Random springs in a harmonic chain of fused hexagons: the zero-point energy

Atoms of mass 1 (A) and 4 (B) on the infinite chain of fused hexagons (two legs ABAB…, with rungs between the A sites) have one displacement x each. An A site (1/2 of all) has 2 leg bonds and 1 rung bond, and a B site has 2 leg bonds. A bond costs ½K(x_i − x_j)², with K = 4 (leg) and 1 (rung). Independently, with probability 1/2, each bond has its stiffness multiplied by 1/4.
Bound the quantum ground-state energy per atom, e, with ħ = 1.

Bounds and ranges, including those in percent, are rounded outwards (lower ends down, upper ends up). Gaps and other percentages come from the printed bounds.

Let ξ = 1 or 1/4 be the factor on a bond's stiffness, so that ξ_k = ⟨ξᵏ⟩ = 5/8, 17/32, 65/128, 257/512, 1025/2048. With D the force-constant matrix in mass-weighted coordinates, e = ½ tr √D per atom. This is 1.02399 to 1.02404 if every ξ = 1, and 0.51199 to 0.51202 if every ξ = 1/4. It is jointly concave in the ξ's and, as a trace norm, jointly convex in their square roots. By Jensen's inequality, the uniform crystal with ξ = 5/8 gives e ≤ 0.8096, and that with ξ = 9/16 = ⟨√ξ⟩² gives e ≥ 0.7679. The latter is also the energy of two pure domains, up to rounding.

At most μ₀ = 1 mode per atom can have ω > 0. The moments μ_k = tr Dᵏ per atom are sums over closed walks on the springs. Staying on one has the weight K(1/m_i + 1/m_j), and stepping to another at the same atom ±K/m. Using one bond j times brings a factor ξ_j:
μ₁ = (11/2)ξ₁ = 55/16
μ₂ = 26ξ₂ + 25ξ₁² = 1509/64
μ₃ = 127ξ₃ + 339ξ₁ξ₂ + 48ξ₁³ = 48325/256
μ₄ = 629ξ₄ + 2164ξ₁ξ₃ + 1299ξ₂² + 1200ξ₁²ξ₂ = 1657017/1024
μ₅ = 3133ξ₅ + 13285ξ₁ξ₄ + 19010ξ₂ξ₃ + 9000ξ₁²ξ₃ + 9900ξ₁ξ₂² + 800ξ₁³ξ₂ = 59390175/4096

Now 2e sums ω over the modes, and μ_k sums ω²ᵏ. By Hölder's inequality, e ≤ ½√(μ₀μ₁) ≤ 0.9271 and e ≥ ½√(μ₁³/μ₂) ≥ 0.6562. Polynomials that are nonnegative for ω ≥ 0 and have no odd power beyond ω, summed over the modes, do better:
(ω − 1)²(ω − 3)²(ω² + 8ω + 19) = ω⁶ − 23ω⁴ + 235ω² − 384ω + 171 ≥ 0, so 768e ≤ 171μ₀ + 235μ₁ − 23μ₂ + μ₃, or e ≤ 0.8142.
ω(ω − 2)²(ω − 3)²(31ω³ + 310ω² + 1111ω + 1500) = 31ω⁸ − 842ω⁶ + 8623ω⁴ − 50004ω² + 54000ω ≥ 0, so 108000e ≥ 50004μ₁ − 8623μ₂ + 842μ₃ − 31μ₄, or e ≥ 0.7162.

Such polynomials with n double roots need the moments up to μ_2n, and the best roots are Gauss nodes. The moments are exact, from an expansion in the fluctuations of ξ with the listed number of terms.
n | μ_2n/μ_(2n−1) | terms | e ≥ | e ≤ | gap/upper bound | seconds from n − 1 to n
2 | 8.57 | 85 | 0.719 | 0.813 | 12% | 0.002
3 | 9.25 | 351 | 0.750 | 0.794 | 5.5% | 0.002
4 | 9.66 | 1305 | 0.7617 | 0.7877 | 3.3% | 0.004
5 | 9.91 | 4644 | 0.7700 | 0.7853 | 1.9% | 0.02
6 | 10.1 | 15833 | 0.7729 | 0.7839 | 1.4% | 0.05
8 | 10.3 | 164310 | 0.7767 | 0.7825 | 0.74% | 0.6
10 | 10.4 | 1625777 | 0.7780 | 0.7818 | 0.49% | 8
In all, 0.7780 ≤ e ≤ 0.7818.

The random mixture lies 1.2% to 1.8% above two pure domains. At other probabilities, with n = 9:
probability | μ₁ | μ₂ | e ≥ | e ≤ | excess over domains
0.1 | 5.0875 | 44.953125 | 0.9755 | 0.9786 | 0.2% to 0.6%
0.25 | 4.46875 | 36.410 | 0.9030 | 0.9069 | 0.7% to 1.3%
0.75 | 2.40625 | 12.504 | 0.6458 | 0.6508 | 0.9% to 1.7%
0.9 | 1.7875 | 6.703125 | 0.5644 | 0.5691 | 0.2% to 1.1%